⁵⁵Mn in the f7/2–p3/2 shell model with a surface delta force

⁵⁵Mn is modelled as five protons and ten neutrons outside an inert ⁴⁰Ca core, in the finite basis of the orbits 0f7/2 and 1p3/2 at ε = 0 and 2.1 MeV. They interact only through the surface delta force −4πA δ(Ω₁₂), with all radial integrals set to 1 and A = 0.8 MeV for pairs of isospin 0 and 0.5 MeV for isospin 1. Bound the ground-state energy E, the lowest of 4,546 levels.

Bounds are rounded outwards (lower ones down, upper ones up). Gaps come from the printed numbers, and each set of other percentages is rounded to sum to 100%, counting any unlisted rest.

Diagonal elements of the interaction V, in MeV:
f7/2–f7/2, J = 0…7: −2.00, −1.68, −0.48, −0.79, −0.23, −0.75, −0.12, −1.31
f7/2–p3/2, J = 2…5: −1.10, −1.22, −0.10, −2.13 (T = 0) and −1.03, 0, −0.32, 0 (T = 1)
p3/2–p3/2, J = 0…3: −1.00, −0.96, −0.20, −0.96
Between J = 0 pairs in f7/2, p3/2, V ≈ [−2.00, −1.41; −1.41, −1.00].

Average over all determinants of protons (f7/2)⁵, neutrons (f7/2)⁸ (p3/2)². Pair counts times means of the unrounded V, isospin 0 then 1, are 22.5·(−1.0667) + 55.5·(−0.2857) for f7/2–f7/2, 5·(−1.2000) + 21·(−0.2500) for f7/2–p3/2 and 1·(−0.3333) for p3/2–p3/2. With Σε = 4.2, this centroid gives E ≤ −47.24.

H is the sum over 105 pairs of V + (ε₁ + ε₂)/14, whose lowest eigenvalues, with their (J, T), are at least −2.907 (0, 1), −2.773 (3, 0), −2.765 (5, 0) and −2.519 (1, 0). So E ≥ 105·(−2.907) ≥ −305.24. By Sasaki's bound one pair state holds at most (15 − 1)/2 = 7 pairs, so filling the multiplets gives E ≥ 21·(−2.907) + 49·(−2.773) + 35·(−2.765) ≥ −293.70.

Minimizing ⟨H⟩ over two-body density matrices that obey necessary conditions gives a lower bound. Coupled to good angular momentum, the matrix has 30 entries, with ⟨T²⟩ ≥ 35/4. D, Q and G require ⟨O†O⟩ ≥ 0 for O = aa, a†a† and a†a, and T1 and T2 require ⟨O†O + OO†⟩ ≥ 0 for a†a†a† and a†a†a, in blocks labelled by the rank and isospin of O. Where a row's optimum clearly violates a block not yet imposed, one is named. The last row gives up isospin averaging, to fix exactly Z = 5 valence protons.
conditions | blocks, largest size | E ≥ | gap | violated eigenvalue | time
D | 12, 3 | −305.18 | 4129% | G(1, 0): −8.6 | 20 ms
DQ | 24, 3 | −133.54 | 1315% | G(3, 0): −2.5 | 30 ms
DG | 28, 4 | −69.39 | 263% | Q(3, 0): −0.21 | 40 ms
DQG | 40, 4 | −65.60 | 201% | T2(1/2, 1/2): −0.26 | 40 ms
+T1 | 58, 12 | −64.45 | 182% | T2(1/2, 1/2): −0.21 | 0.1 s
+T2 | 79, 34 | −58.82 | 90% | – | 0.3 s
+sharp Z | 86, 68 | −55.34 | 33% | – | 2 s
From above, Hartree–Fock (0.2 s) gives −51.43 and diagonalization (4,546 states, 0.6 s) gives −53.34. So −55.34 ≤ E ≤ −53.34 MeV, with the lower bound from the +sharp Z row, whose own certificate isn't printed. Gaps to that upper bound are shares of 6.10 MeV, the trial state's gain below the centroid.

In the trial state, the DQG certificate's squares make up its gap of 12.26 MeV (G 55%, Q 45%). Of its 16 G blocks, these matter most. Listed, from unrounded values, are the lowest eigenvalue at the DQ optimum, the MeV lost if the block is dropped, its squares' value in the trial state, and the main transitions in its leading square.
block | eigenvalue | loss | value | transitions
(1, 0) | −2.04 | 3.4 | 0.79 | 99% f7/2→f7/2
(5, 0) | −2.05 | 3.1 | 1.16 | 69% p3/2→f7/2, 22% f7/2→p3/2, 9% f7/2→f7/2
(3, 0) | −2.49 | 2.2 | 0.93 | 46% f7/2→f7/2, 37% p3/2→f7/2, 15% p3/2→p3/2
(2, 1) | −0.29 | 0.84 | 1.88 | 60% p3/2→f7/2, 17% f7/2→f7/2, 15% p3/2→p3/2
(2, 0) | −2.15 | 0.64 | 0.73 | 44% f7/2→f7/2, 42% p3/2→f7/2, 14% p3/2→p3/2
(3, 1) | −0.75 | 0.11 | 1.24 | 33% p3/2→p3/2, 32% f7/2→f7/2, 26% p3/2→f7/2

The orbits' occupations (uncertified), and the number of pairs in the fullest J = 0 isotriplet, with I the total spin:
optimum | f7/2 | p3/2 | pairs | ⟨I²⟩
DQ | 11.00 | 4.00 | 28.68 | −560.3
DQG | 11.04 | 3.96 | 3.31 | 0.0
+T1 | 10.58 | 4.42 | 3.31 | 0.7
+T2 | 11.82 | 3.18 | 2.58 | 2.6
Hartree–Fock | 11.95 | 3.05 | 1.83 | 23.9
diagonalization | 11.91 | 3.09 | 2.42 | 15.8

The lowest level of each of these spins, with the same H, has these two lower bounds and upper bound:
I | DQG | +T2, proton number fixed exactly | E ≤
1/2 | −65.58 | −55.32 | −52.26
3/2 | −65.49 | −55.20 | −52.86
5/2 | −65.34 | −55.01 | −53.23
7/2 | −65.13 | −54.73 | −53.34
9/2 | −64.85 | −54.37 | −52.21
11/2 | −64.49 | −53.90 | −52.26
13/2 | −64.06 | −53.33 | −50.79
These figures can't order I = 1/2, 3/2, 5/2, 9/2 or 11/2 against I = 7/2. Above the I = 7/2 level, I = 13/2 lies at 0.01 to 3.94 MeV.